23 + 5 unequal charges on the sphere S² with the inverse-cube repulsion 1/r³

28 classical particles lie on the unit sphere in ℝ³: 23 of kind A with charge q = 1 and 5 of kind B with charge q = 2. A pair at chord distance r has the energy qq′ times 1/r³. Enclose the lowest total energy E₀.

Bounds are rounded outwards (lower ones down, upper ones up). Unless stated otherwise, gaps come from the printed bounds, and shares of the gap are rounded so that they add up.

With t = x·y = 1 − r²/2, two unit charges have f(t) = 1/(2 − 2t)^(3/2). The zonal polynomials of S² are P₁ = t, P₂ = (3t² − 1)/2, P₃ = (5t³ − 3t)/2, P₄ = (35t⁴ − 30t² + 3)/8, … By the addition theorem, Σ_ij z_i z_j P_k(t_ij) ≥ 0 for any weights z.

First take z = q. Then any h = Σ c_k P_k ≤ f with c₁, c₂, … ≥ 0 gives E₀ ≥ [1089c₀ − 43h(1)]/2, as Σq = 33 and Σq² = 43. That is the Delsarte–Yudin problem for M = 1089/43 ≈ 25.326 equal particles. If their low multipoles vanished, a particle's partners would have Σ t^j = M⟨t^j⟩ − 1, with the uniform average ⟨t^j⟩, that is −1, 7.4419, −1, 4.0651, −1, 2.6179, … The best h of degree m touches f at the nodes t of their Gauss or Radau rule, with weights w, and proves 21.5 Σ w f. The table skips some m, and uses the unrounded t and w.
m | t (w) | f(t) | lower bound
1 | −0.041 (24.33) | 0.3328 | 174
2 | −1 (6.05), 0.276 (18.28) | 0.1250, 0.5741 | 241
3 | −0.598 (12.04), 0.505 (12.29) | 0.1749, 1.014 | 313
4 | −1 (2.65), −0.330 (12.27), 0.606 (9.41) | 0.1250, 0.2305, 1.429 | 356.9
5 | −0.791 (6.53), −0.069 (10.55), 0.676 (7.24) | 0.1475, 0.3200, 1.915 | 391.4
8 | −1 (0.25), −0.864 (3.66), −0.428 (7.04), 0.178 (7.8), 0.724 (5.58) | 0.1250, 0.1389, 0.2072, 0.4743, 2.439 | 414.9

A single h touches f at the same t for all pairs, whatever their charges. Instead give pairs of the kinds a and b their own h_ab = c_ab + Σ G_k[a, b] P_k ≤ f. If the matrices G_k are positive semidefinite, each multipole term T_k = ½ Σ_ij q_i q_j G_k[a_i, a_j] P_k(t_ij) is nonnegative, and E is a constant plus Σ_pairs qq′(f − h_ab) + Σ T_k. A certificate of degree 4, checked in interval arithmetic, is
h_AA = 0.8909 + 1.787 P₁ + 1.678 P₂ + 1.191 P₃ + 0.534 P₄
h_AB = 0.8569 + 1.6 P₁ + 1.421 P₂ + 0.918 P₃ + 0.365 P₄
h_BB = 0.8139 + 1.433 P₁ + 1.204 P₂ + 0.71 P₃ + 0.25 P₄
The G_k pass an exact positivity test, with determinants 0.00077, 0.0011, 0.0029, 0.00028. The constant is qq′c_ab for each pair, less ½q² Σ_k G_k[a, a] for each particle:
E₀ ≥ 253 × 0.8909 + 230 × 0.8569 + 40 × 0.8139 − 11.5 × 5.19 − 10 × 3.597 = 359.3857.

Semidefinite programs give the best certificates. The middle columns are the dual optimum's nearest shell with at least 0.05 partners, as t (partners), and are uncertified.
degree | A around A | A around B | B around B | lower bound | seconds
1 | −0.023 (22) | −0.053 (23) | −0.085 (4) | 174 | 0.08
2 | 0.301 (16.15) | 0.259 (18.27) | 0.215 (2.47) | 242 | 0.1
4 | 0.638 (8.67) | 0.583 (8.34) | 0.52 (2.01) | 359.9 | 0.2
6 | 0.749 (5.25) | 0.68 (6.27) | 0.596 (1.02) | 416.4 | 0.3
9 | 0.772 (4.13) | 0.711 (6.35) | 0.086 (1.87) | 429.72 | 0.5
15 | 0.775 (4.03) | 0.71 (6.32) | 0.086 (2.5) | 430.38 | 0.8
24 | 0.775 (4.03) | 0.71 (6.31) | 0.083 (2.48) | 430.39 | 1.5

The best of 800 numerical descents (point group Cs) has its nearest pairs in these ranges (up to four in a row).
pairs | t (partners) | energy of all such pairs
A around A | 0.8 to 0.69 (4.43), 0.62 to 0.6 (0.26), 0.5 to 0.03 (6.61), −0.03 to −1 (10.7) | 247.08
A around B | 0.73 to 0.67 (4), 0.44 (0.2), 0.28 to 0.09 (6.6), −0.05 to −0.15 (2) | 149.85
B around B | 0.64 to 0.62 (2), 0.01 (0.4), −0.34 (0.4), −0.5 (0.8) | 36.52
So 430.39 ≤ E₀ ≤ 433.45. Relative to the upper bound, the gap is 4.3% with a single h of degree 8, and with matrices 60% at degree 1, 44% at 2, 17% at 4, 3.9% at 6, 0.86% at 9, 0.71% at 15 and 0.71% at 24.

From unrounded values, the last gap comes from f − h on AA pairs (36%), f − h on BB pairs (12%), T₉ (8%), T₁₁ (6%) and other terms, each no larger (38% in all). In the degree-24 certificate, the top eigenvectors of G₁, G₂, …, times the charges, weight a B 1.65, 1.54, 1.41, 1.26, 1.07, 0.83, 0.5, −0.08 times as much as an A, against the charge ratio 2.